An electron in a layer with an electric field and a magnetic field: hypervirial bounds

In effective atomic units, H = −½ d²/dz² + 0.02z + 0.00125(z − 2.5)² acts in the 1D continuum region 0 < z < 10, with ψ = 0 on both walls. The electric force is 0.02, towards the left wall. A magnetic field B = 0.05 lies in the plane of the walls, and the momentum along them centres its parabola at z = 2.5. Use moments of the density to locate E, the second level, and its force on the wall at z = R = 10, meaning −∂E/∂R at fixed potential.

Bounds, including intermediate ones, are rounded outwards (lower ones down, upper ones up). Gaps come from the printed numbers.

With z = 10x and e = 200E, u = ψ obeys −u″ + Qu = eu, where Q = 25/16 + (55/2)x + 25x². Let ∫u² dx = 1 and w = u′(1)². For g(0) = 0, the commutator with g∂ + ∂g gives ⟨Dg⟩ = g(1)w, where Dg = ½g‴ + 2(e − Q)g′ − Q′g. So
  g = x: w = 2e − 25/8 − (165/2)⟨x⟩ − 100⟨x²⟩
  g = x²: w = 4e⟨x⟩ − (25/4)⟨x⟩ − (275/2)⟨x²⟩ − 150⟨x³⟩
  g = x³: w = 6e⟨x²⟩ + 3 − (75/8)⟨x²⟩ − (385/2)⟨x³⟩ − 200⟨x⁴⟩
  g = x⁴: w = 8e⟨x³⟩ + 12⟨x⟩ − (25/2)⟨x³⟩ − (495/2)⟨x⁴⟩ − 250⟨x⁵⟩
  g = x⁵: w = 10e⟨x⁴⟩ + 30⟨x²⟩ − (125/8)⟨x⁴⟩ − (605/2)⟨x⁵⟩ − 300⟨x⁶⟩
  g = x⁶: w = 12e⟨x⁵⟩ + 60⟨x³⟩ − (75/4)⟨x⁵⟩ − (715/2)⟨x⁶⟩ − 350⟨x⁷⟩
  g = x⁷: w = 14e⟨x⁶⟩ + 105⟨x⁴⟩ − (175/8)⟨x⁶⟩ − (825/2)⟨x⁷⟩ − 400⟨x⁸⟩
  g = x⁸: w = 16e⟨x⁷⟩ + 168⟨x⁵⟩ − 25⟨x⁷⟩ − (935/2)⟨x⁸⟩ − 450⟨x⁹⟩
If Dg > 0 inside and g(1) ≤ 0, the two sides have opposite signs, so no level has that e. Dg is linear in e, so checking two energies excludes all between. The windows below are placed knowing the levels, from local-energy bounds.

g = x − 59x² + 325x³ − 535x⁴ + 841x⁶ − 823x⁷ + 250x⁸ has g(1) = 0 and
  Dg = e(2 − 236x + 1950x² − 4280x³ + 10092x⁵ − 11522x⁶ + 4000x⁷) + 7775/8 − (24535/4)x + (39725/8)x² + 3435x³ − (38005/2)x⁴ + (639925/4)x⁵ − (2261235/8)x⁶ + (77775/2)x⁷ + 212325x⁸ − 112500x⁹.
At e = 38 that is 8383/8 − (60407/4)x + (632525/8)x² − 159205x³ − (38005/2)x⁴ + (2173909/4)x⁵ − (5763923/8)x⁶ + (381775/2)x⁷ + 212325x⁸ − 112500x⁹, which stays above 2 on 0 < x < 1, coming closest near x = 0.50.
At e = 45 that is 8495/8 − (67015/4)x + (741725/8)x² − 189165x³ − (38005/2)x⁴ + (2456485/4)x⁵ − (6409155/8)x⁶ + (437775/2)x⁷ + 212325x⁸ − 112500x⁹, which stays above 0.69 on 0 < x < 1, coming closest near x = 0.60.
This excludes 38 ≤ e ≤ 45.

g = 2x − 21x² − 56x³ + 780x⁴ − 2259x⁵ + 2938x⁶ − 1830x⁷ + 446x⁸ has g(1) = 0 and
  Dg = e(4 − 84x − 336x² + 6240x³ − 22590x⁴ + 35256x⁵ − 25620x⁶ + 7136x⁷) − 697/4 + (37305/4)x − (129115/2)x² + 180460x³ − (2709625/8)x⁴ + 508188x⁵ − (1330415/4)x⁶ − 284575x⁷ + 523495x⁸ − 200700x⁹.
At e = 48 that is 71/4 + (21177/4)x − (161371/2)x² + 479980x³ − (11384185/8)x⁴ + 2200476x⁵ − (6249455/4)x⁶ + 57953x⁷ + 523495x⁸ − 200700x⁹, which stays above 3.9 on 0 < x < 1, coming closest near x = 0.56.
At e = 53 that is 151/4 + (19497/4)x − (164731/2)x² + 511180x³ − (12287785/8)x⁴ + 2376756x⁵ − (6761855/4)x⁶ + 93633x⁷ + 523495x⁸ − 200700x⁹, which stays above 0.56 on 0 < x < 1, coming closest near x = 0.61.
This excludes 48 ≤ e ≤ 53.

Local-energy bounds show that the second level is the only one between e = 53 and 88, with the next Δ ≈ 49.4 higher. For each degree of g, linear programs extend chains of excluded windows inwards from those two values until the steps become small, each aimed part of the way to the known level and checked exactly. On what is left, any g with g(1) = 1 puts w between the extremes of Dg.
degree | new windows | e ≥ | e ≤ | gap/Δ | w ≥ | w ≤ | seconds
4 | 0 | 53 | 88 | 0.71 | – | – | 0.04
6 | 0 | 53 | 88 | 0.71 | – | – | 0.07
8 | 1 | 54 | 88 | 0.69 | – | – | 0.09
10 | 3 | 60 | 88 | 0.57 | – | – | 0.2
12 | 15 | 62.8 | 64.6 | 0.036 | 46.3 | 49.5 | 0.6
14 | 14 | 63.24 | 63.57 | 0.0067 | 47.15 | 47.74 | 0.7
16 | 14 | 63.397 | 63.445 | 9.7e-4 | 47.427 | 47.513 | 0.8
The best of these give 0.31698 ≤ E ≤ 0.31723, and the force w/(2R³) = w/2000 lies between 0.023713 and 0.023757.

The eigenfunction has e ≈ 63.414, ⟨x⟩ ≈ 0.51948 and ⟨x²⟩ ≈ 0.33389 (uncertified), so the first relation reads w ≈ 126.828 − 3.125 − 42.857 − 33.389 ≈ 47.5.